Barta bounds for the 1sσ level of LiH³⁺ at R = 1.2

An electron in ℝ³ has H = −½Δ − 3/r_A − 1/r_B in atomic units, with A and B fixed 1.2 apart. With ξ = (r_A+r_B)/1.2 and η = (r_B−r_A)/1.2, 1sσ is f(ξ)g(η), where f has no node and g has no node. We enclose its energy E without any integral.

Bounds are rounded outwards (lower ones down, upper ones up). Gaps come from the printed bounds.

The atomic ψ = exp(−3r_A) has Hψ/ψ = −9/2 − 1/r_B, which has no floor. With both cusps, exp(−3r_A − r_B) has Hψ/ψ = −5 − 3cos θ, where AB subtends θ at the electron, so −8 ≤ E ≤ −2.

For E = −(25/18)p², 2r_Ar_B(H−E) acts on fg as the sum of
X = −(ξ²−1)∂² − 2ξ∂ + p²(ξ²−1) − 4.8ξ and Y = −(1−η²)∂² + 2η∂ + p²(1−η²) − 2.4η.
X's lowest eigenvalue α and Y's lowest β grow with p and cancel at 1sσ, so α + β ≥ 0 at some p proves E ≥ −(25/18)p². By Barta's inequality they lie within the ranges of Xf/f and Yg/g for positive trial functions.

From below, take p = 1.975, t = (ξ−1)/(ξ+1) in [0,1), and f = (ξ+1)^(0.22) e^(−1.975ξ)h(t). Then Xf/f has the term (3.95×1.22 − 4.8)ξ ≥ 0.019, and the rest is −1.089 − 0.0484t − [t(1−t)²h″ + (1 − 9.46t + 0.56t²)h′]/h. Put h = exp(∫v dt) with v = 0.01. That makes the rest
−1.099 + 0.0461t − 0.0054t² − 0.0001t³,
which runs from −1.0990 at t = 0 to −1.0584 at 1. Adding the ξ term's 0.019, α ≥ −1.080.
Put g = exp(∫v dη) with v = 1.43 + 0.55η − 0.23η². Then Yg/g = 3.9006 − 2.4η − 3.9006η² − (1−η²)(2.5949 + 1.113η − 0.3553η² − 0.253η³ + 0.0529η⁴) + 2η(1.43 + 0.55η − 0.23η²)
= 1.3057 − 0.653η + 0.1496η² + 0.906η³ − 0.4082η⁴ − 0.253η⁵ + 0.0529η⁶,
whose turning and end values are 1.1000 at η = −1, 1.5396 at −0.50, 1.0933 at 0.59, 1.1106 at 0.89 and 1.1000 at 1. So β ≥ 1.093, α + β ≥ 0.013, and E ≥ −(25/18)(1.975)² ≥ −5.418. Here and below, coefficients are shown rounded, but each step and value uses the exact ones.

From above, take p = 1.959, and f = (ξ+1)^(0.225) e^(−1.959ξ)h(t). Then Xf/f has the term (3.918×1.225 − 4.8)ξ ≤ −0.00045, and the rest is −1.1066 − 0.0506t − [t(1−t)²h″ + (1 − 9.386t + 0.55t²)h′]/h. Put h = exp(∫v dt) with v = 0.005. That makes the rest
−1.1116 − 0.0037t − 0.0027t² − (3×10⁻⁵)t³,
which runs from −1.1116 at t = 0 to −1.1180 at 1. Adding the ξ term's −0.00045, α ≤ −1.112.
Put g = exp(∫v dη) with v = 1.571 + 0.268η − 0.088η². Then Yg/g = 3.8377 − 2.4η − 3.8377η² − (1−η²)(2.7360 + 0.6661η − 0.2047η² − 0.0472η³ + 0.0077η⁴) + 2η(1.571 + 0.268η − 0.088η²)
= 1.1016 + 0.0759η − 0.3610η² + 0.5372η³ − 0.2124η⁴ − 0.0472η⁵ + 0.0077η⁶,
whose turning and end values are −0.0300 at η = −1, 1.1066 at 0.15, 1.1019 at 0.51, 1.1064 at 0.86 and 1.1020 at 1. So β ≤ 1.107, α + β ≤ −0.005, and E ≤ −(25/18)(1.959)² ≤ −5.330.

At p = 1.975, α's floor −1.080 becomes −1.119 without the coefficient 0.01. At p = 1.975, β's floor 1.093 becomes −1.76 without the coefficient 1.43, 0.00 without the coefficient 0.55 and 0.64 without the coefficient −0.23. Without (ξ+1)^(0.22), Xf/f would fall like −0.85ξ and give no bound.

Tuning p and the polynomials in the two exponents, of the listed degrees in t and η, gives these bounds on E. It starts from a fit to the finite-difference results below. The slack is how far the floors lie under α and β at the true p.
degrees | lower | upper | gap/(−E) | slack under α, β | time
0, 0 | −17.0 | −2.7 | 267% | 0.04, 4 | 6 ms
0, 1 | −8.01 | −5.25 | 52% | 0.04, 1 | 30 ms
1, 2 | −5.57 | −5.32 | 4.7% | 0.0003, 0.2 | 90 ms
1, 3 | −5.385 | −5.337 | 0.90% | 0.0003, 0.03 | 90 ms
2, 4 | −5.3521 | −5.3441 | 0.15% | 3×10⁻⁶, 0.004 | 90 ms
3, 6 | −5.34780 | −5.34707 | 0.014% | <10⁻⁶, 0.0003 | 0.1 s
4, 8 | −5.347501 | −5.347447 | 0.0010% | <10⁻⁶, 2×10⁻⁵ | 0.2 s

Finite differences, uncertified, give E ≈ −5.34747 and α = −β ≈ −1.104. At degree 3, the best Yg/g touches its floor at −1.00 (weight 0.03), 0.56 (weight 0.60) and 1.00 (weight 0.37), the weights being the Lagrange multipliers of the search for the highest floor. As a distribution these have ⟨η⟩ = 0.68 and ⟨η²⟩ = 0.59, against the true 0.70 and 0.58.